Thermal correlation of the spin-½ anisotropic XY ferromagnet in a field on the martini lattice at T = 16

The infinite martini lattice has sites A, B, C and D in each cell (x,y). The bonds are A–B, A–C, A–D(0,−1), B–C, B–D(−1,0), C–D and their translates, where a bare letter means cell 0. Each site has Pauli matrices X, Y, Z, and H is the sum of −2 XᵢXⱼ − YᵢYⱼ over bonds and −3 Zᵢ over sites. Bound ⟨X₁X₂⟩, where spin 1 is on A and spin 2 is on B, in any equilibrium state at temperature T = 16 that has all of H's symmetries.

Bounds are rounded outwards (lower ones down, upper ones up), unless marked "about". Gaps come from the printed numbers.

In equilibrium no local operator a can lower the free energy, which gives the energy–entropy balance ⟨a†[H,a]⟩/T ≥ ⟨a†a⟩ ln(⟨a†a⟩/⟨aa†⟩). The right side is convex, and so at least its tangent (1 + t)⟨a†a⟩ − c⟨aa†⟩ whenever c ≥ eᵗ.

Number the nearby sites 3 = C, 4 = D(0,−1), 5 = D(−1,0). Then [H, X₁] = 2iZ₁Y₂ + 2iZ₁Y₃ + 2iZ₁Y₄ − 6iY₁ and [H, Z₁] = 4iY₁X₂ − 2iX₁Y₂ + 4iY₁X₃ − 2iX₁Y₃ + 4iY₁X₄ − 2iX₁Y₄, and so on. Symmetry, with complex conjugation, reduces the averages needed below to m₁ = ⟨X₁X₂⟩, m₂ = ⟨Z₁⟩, m₃ = ⟨Y₁Y₂⟩, m₄ = ⟨Y₁Y₄⟩, m₅ = ⟨X₁X₄⟩, m₆ = ⟨X₂X₄⟩, m₇ = ⟨Y₁Y₂Z₃⟩, m₈ = ⟨Z₁Y₂Y₄⟩, m₉ = ⟨X₁X₂Z₃⟩, m₁₀ = ⟨Z₁X₂X₄⟩, m₁₁ = ⟨Z₁Z₂⟩ and m₁₂ = ⟨Y₂Y₄⟩. Each inequality is scaled to whole numbers.

For a lower bound:
a = −iY₂ + X₁Z₂ has ⟨a†a⟩ = 2 − 2m₁, ⟨aa†⟩ = 2 + 2m₁ and ⟨a†[H,a]⟩ = −8 + 8m₁ + 12m₂ + 4m₃ + 4m₄ + 8m₅ − 8m₆, and with t = 1/4, c = 9/7 gives −12 + 156m₁ + 21m₂ + 7m₃ + 7m₄ + 14m₅ − 14m₆ ≥ 0.
a = X₂ − iY₂ + X₁Z₂ has ⟨a†a⟩ = 3 − 2m₁ + 2m₂, ⟨aa†⟩ = 3 + 2m₁ − 2m₂ and ⟨a†[H,a]⟩ = 4 + 2m₁ + 12m₂ + 2m₃ + 6m₄ + 8m₅ − 8m₆ + 2m₇ + 2m₈ − 4m₉ − 4m₁₀, and with t = 1/2, c = 5/3 gives 18 + 155m₁ − 134m₂ + 3m₃ + 9m₄ + 12m₅ − 12m₆ + 3m₇ + 3m₈ − 6m₉ − 6m₁₀ ≥ 0.
a = Z₂ − iX₁Y₂ − iY₁X₂ + Z₁ has ⟨a†a⟩ = 4 − 4m₁ + 4m₃ + 4m₁₁, ⟨aa†⟩ = 4 + 4m₁ − 4m₃ + 4m₁₁ and ⟨a†[H,a]⟩ = −8 + 8m₁ + 48m₂ + 8m₃ + 8m₄ + 16m₅ − 16m₆ − 8m₁₁ + 8m₁₂, and with t = 1/2, c = 5/3 gives 1 + 79m₁ + 18m₂ − 73m₃ + 3m₄ + 6m₅ − 6m₆ + m₁₁ + 3m₁₂ ≥ 0.
The positive operator (1 + X₂X₄)(1 − X₁X₄) gives 1 − m₁ − m₅ + m₆ ≥ 0.
Added with weights 12, 2, 1, 192, these make 85 + 2069m₁ + 2m₂ + 17m₃ + 105m₄ + 6m₅ − 6m₆ + 6m₇ + 6m₈ − 12m₉ − 12m₁₀ + m₁₁ + 3m₁₂ ≥ 0. As no m exceeds 1 in size, m₁ ≥ −261/2069, about −0.126.

For an upper bound:
a = −iY₂ − X₁Z₂ has ⟨a†a⟩ = 2 + 2m₁, ⟨aa†⟩ = 2 − 2m₁ and ⟨a†[H,a]⟩ = 8 + 24m₁ + 12m₂ + 4m₃ + 4m₄ + 8m₅ + 8m₆, and with t = 1, c = 11/4 gives 8 − 32m₁ + 3m₂ + m₃ + m₄ + 2m₅ + 2m₆ ≥ 0.
a = X₂ − iY₂ − X₁Z₂ has ⟨a†a⟩ = 3 + 2m₁ + 2m₂, ⟨aa†⟩ = 3 − 2m₁ − 2m₂ and ⟨a†[H,a]⟩ = 20 + 30m₁ + 24m₂ + 14m₃ + 6m₄ + 8m₅ + 8m₆ − 2m₇ − 2m₈ + 4m₉ + 4m₁₀, and with t = 1, c = 11/4 gives 28 − 61m₁ − 64m₂ + 7m₃ + 3m₄ + 4m₅ + 4m₆ − m₇ − m₈ + 2m₉ + 2m₁₀ ≥ 0.
The positive operator (1 − X₂X₄)(1 − X₁X₄) gives 1 + m₁ − m₅ − m₆ ≥ 0.
Added with weights 20, 1, 43, these make 231 − 658m₁ − 4m₂ + 27m₃ + 23m₄ + m₅ + m₆ − m₇ − m₈ + 2m₉ + 2m₁₀ ≥ 0. As no m exceeds 1 in size, m₁ ≤ 293/658, about 0.445.

Imposing this for every a on k connected sites, at 12 equally spaced t up to ±0.6875, with stationarity and positive density matrices on k + 1 sites, is a semidefinite program. Gaps are relative to the last interval's midpoint, 0.141.
k | shapes of k sites | unknown averages | m₁ ≥ | m₁ ≤ | gap | time
1 | 2 | 8 | −0.631 | 1.000 | 1157% | 0.1 s
2 | 2 | 29 | 0.046 | 0.240 | 138% | 0.3 s
3 | 3 | 162 | 0.105 | 0.176 | 50% | 5 s

At k = 3, the range is [−0.334, 0.839] without the balance inequalities, [0.102, 0.315] with only the negative t, [0.086, 0.178] with only the positive t, and [0.104, 0.179] with four t up to ±0.5625. Leaving out stationarity gives [0.099, 0.184]. At other temperatures, with the t spaced to suit, it is [0.030, 0.035] at T = 64, [0.058, 0.076] at T = 32, [0.152, 0.418] at T = 8 and [0.164, 0.715] at T = 4.